Diffusion coefficient of an exclusion process with neighbour-dependent hopping

Each site of an infinite chain is empty (0) or holds a particle (1). Strings of adjacent sites change at these rates:
0100 ⇌ 0010: 10 both ways
1100 ⇌ 1010: 1 both ways
1101 ⇌ 1011: 10 both ways
In equilibrium the sites are independent, and 0, 1 have probabilities 3/4, 1/4. Particles are conserved, so there is no gap: if nothing else is conserved, hydrodynamics predicts that a wave of small wave number k relaxes at the rate Dk². Bound the Green–Kubo coefficient D.

Bounds are rounded outwards (lower ones down, upper ones up). Percentages come from the printed bounds, and the one after “at least” is rounded down.

The density is 1/4, and the particle number's variance per site is χ = 3/16. By the Varadhan–Spohn formula, Dχ is the infimum of ΣPc(d + δG)². The sum is over the forward moves, of probability P, rate c and particle displacement d, and δG is the change in any weighted count G of local patterns. G = 0 gives Dχ ≤ (27/256)(10) + (9/256) + (3/256)(10) = 309/256, so D ≤ 103/16.

Upper bounds. Let N count a pattern, with * for any site. Scaling one count optimally removes b²/A, where b = ΣPc·d·δG and A = ΣPc·δG². For G = N(1*11) − N(11*1), the flux Pc, in units of 1/65536, splits by (d, δG) as (1, −1): 945, (1, 0): 63498, (1, 1): 11961, (1, 2): 2700. The best distinct gains from a pattern of up to 4 sites that contains no 0, alone or less its mirror image:
G | b | A | D ≤
N(11) | −9/256 | 9/256 | 6.250
N(1*1) | 9/256 | 999/2048 | 6.424
N(111) | −9/1024 | 27/512 | 6.430
N(1*11) | 513/4096 | 1251/8192 | 5.890
N(11*1) | −513/4096 | 153/1024 | 5.878
N(1*11) − N(11*1) | 513/2048 | 0.3617 | 5.513
Together, N(1*11) − N(11*1) and N(11) have A = [[11853,432], [432,1152]]/32768 and b = (513/2048, −9/256). The weights −A⁻¹b = (−320/433, 553/433) remove b·A⁻¹b, and give D ≤ 5.211.

Lower bounds. Take other reversible rates a, of either sign, on the same moves, such that forward minus backward rates in a window equal h(window less its last site) − h(window less its first). Then ΣPa·δG = 0 for every G, and Cauchy–Schwarz gives Dχ ≥ (ΣPad)²/Σ(Pa²/c).
With each rule padded to 4 sites, take a = 1 for 0100→0010, −1 for 1101→1011, and otherwise 0. Then h = [*1*] − [*11] + [1*1] − [11*], where brackets test a pattern. So Dχ ≥ (3/32)²/(3/256), and D ≥ 4.

Optimizing over all patterns, or all such rates, within a window:
sites | independent choices of a | D ≥ | D ≤ | seconds
2 | – | – | 6.250 | <0.01
3 | – | – | 6.250 | <0.01
4 | 1 | 4.000 | 5.209 | <0.01
5 | – | – | 4.976 | 0.01
6 | 1 | 4.000 | 4.784 | 0.04
7 | – | – | 4.675 | 0.1
8 | 3 | 4.050 | 4.597 | 0.7
10 | 11 | 4.109 | – | 1

So 4.109 ≤ D ≤ 4.597, a width of 11% of the upper bound. The uncorrelated estimate G = 0 is too high by at least 40%. With the same rates at other densities (a on 8 sites, G on 7):
density | bound from G = 0 | D ≥ | D ≤
1/28 | 9.346 | 9.262 | 9.270
1/10 | 8.290 | 7.820 | 7.889
1/2 | 5.250 | none | 1.898
3/4 | 6.438 | 4.050 | 4.675